26 spin-polarized electrons on Haldane's sphere at 2l = 48 with V₁ repulsion

N = 26 spin-polarized electrons share the 49 orbitals of one Landau level on a sphere, a finite shell with l = 24. That is one flux quantum below the value 2l = 2 N − 3 of the Moore–Read ν = 1/2 state. With n_m the number of pairs of angular momentum 2l − m (m odd), and Haldane's pseudopotentials V_m as coefficients,
H = n₁.
Bound the ground-state energy E.

Bounds are rounded outwards (lower ones down, upper ones up), and the certificate's constant down. Gaps come from the printed numbers.

The 24 numbers n_m ≥ 0 sum to 325. Spread evenly over the pair states they give 26.25, the mean energy of all 5.8×10¹³ states. The occupations 0111100000011111111100000000011111111100000011110 of the L_z orbitals give E ≤ 17.94. An unrestricted determinant (0.9 s) gives E ≤ 16.78. Gaps to the best upper bound are given as shares of the 9.47 gained below that mean.

Minimizing ⟨H⟩ over mean n_m, under conditions that every state obeys, bounds E from below. The rank-k density multipole has the square G_k = 26 + 2 Σ R_k(m) n_m ≥ 0, where the 6j symbol in R_k(m) = 49(−1)^m{24 24 48−m; 24 24 k} makes it a polynomial in x = (48 − m)(49 − m)/1200 − 1: R₁ = x, R₂ = (1200 x² + x − 400)/799. The 23 holes form h_m = n_m − (3/49) w_m ≥ 0 pairs in a channel of w_m states, so n₁ ≥ 285/49, n₃ ≥ 39/7, n₅ ≥ 261/49 and so on.
The G_k with k ≤ 6 leave the bound at the trivial 0.
With G₁, …, G₈ alone, the minimum 2.50 has n₁ ≈ 2.50, n₃ ≈ 69.18, n₉ ≈ 26.40, n₁₁ ≈ 74.71, n₂₁ ≈ 81.84, n₂₃ ≈ 8.27, n₃₃ ≈ 38.93, n₃₅ ≈ 14.92 and n₄₇ ≈ 8.25, where R₈ ≈ −0.457, 0.236, −0.260, 0.001, −0.287, −0.191, −0.006, −0.258, 0.940 and G₁ = G₂ = G₃ = G₄ = G₅ = G₆ = G₇ = G₈ = 0. Dually, with rounded multipliers, every V_m ≥ 0.1398 + 0.4037 R₁ + 0.6028 R₂ + 0.6877 R₃ + 0.6428 R₄ + 0.4971 R₅ + 0.3055 R₆ + 0.1341 R₇ + 0.0315 R₈, and Σ R_k n_m ≥ −13, so E ≥ 325·0.1398 − 13·3.3052 ≥ 2.46.
Each row gives the bound, and the multipole that its minimum violates most, both from unrounded n_m.
conditions | E ≥ | gap | worst multipole | time
G_k, k ≤ 6 | 0.00 | 177% | G₁₅ = −109 | 7 ms
G_k, k ≤ 8 | 2.50 | 151% | G₁₁ = −61 | 10 ms
G_k, k ≤ 10 | 2.50 | 151% | G₁₁ = −61 | 10 ms
G_k, k ≤ 12 | 2.59 | 150% | G₁₅ = −41 | 30 ms
G_k, k ≤ 16 | 2.85 | 147% | G₁₇ = −74 | 60 ms
G_k, k ≤ 20 | 5.33 | 121% | G₂₁ = −15 | 0.2 s
G_k, k ≤ 28 | 5.44 | 120% | G₃₀ = −11 | 0.3 s
G_k, k ≤ 48 | 5.44 | 120% | all ≥ 0 | 0.8 s
all G_k, holes | 5.81 | 116% | all ≥ 0 | 7 s

A rounded certificate for the full linear program subtracts
h₁
from H, leaving the constant 5.81632 and pair energies ≥ 0.00000. So E ≥ 0 + 5.81632 ≥ 5.81. The best trial state's excess of 10.97 over that sits, by unrounded values, in h₁ (100%).

For cubic O, O†O + OO† has no three-body part, so it constrains the n_m too. Its positivity for O = a†a†a† (T1: 67 blocks up to 8×8, 0.4 s) gives 8.72 (gap 85%). Adding O = a†a†a (T2: 71 blocks up to 24×24, 1 s) gives 11.80 (gap 53%). In all, 11.80 ≤ E ≤ 16.78, with the lower bound from the run with T2, whose own certificate isn't printed.

The mean n_m for m ≤ 19 at each optimum, and the structure factor from all the unrounded n_m (uncertified):
m | x | spread evenly | linear program | + T1, T2 | best trial
1 | 0.88 | 26.25 | 5.82 | 11.80 | 16.78
3 | 0.73 | 25.15 | 53.77 | 39.50 | 31.35
5 | 0.58 | 24.04 | 19.13 | 23.69 | 25.78
7 | 0.44 | 22.94 | 5.08 | 16.28 | 18.95
9 | 0.30 | 21.83 | 23.23 | 20.12 | 20.31
11 | 0.17 | 20.73 | 28.45 | 25.87 | 23.24
13 | 0.05 | 19.62 | 34.21 | 22.48 | 22.85
15 | −0.07 | 18.52 | 16.47 | 19.52 | 19.65
17 | −0.17 | 17.41 | 4.85 | 15.56 | 16.30
19 | −0.28 | 16.31 | 12.27 | 14.64 | 14.59
G_k/26 for k = 1, …, 12, linear program: 0, 0, 0, 0, 0, 0, 0.23, 1.71, 3.42, 1.65, 0, 1.41.
+ T1, T2: 0.0006, 0.03, 0.07, 0.13, 0.21, 0.35, 0.62, 1.51, 1.70, 1.08, 0.77, 0.59.
Best trial: 0.04, 0.10, 0.19, 0.29, 0.39, 0.48, 0.58, 1.20, 1.18, 0.68, 0.63, 0.59.

Adding ⟨H⟩ ≤ 16.78 and extremizing each quantity proves that every ground state has 23.67 ≤ ⟨n₃⟩ ≤ 40.79, 4.15 ≤ ⟨G₈⟩ ≤ 69.53 and G₁ ≤ 27.9. As L(L + 1) = 600 G₁, its angular momentum is L ≤ 128, out of a possible 299.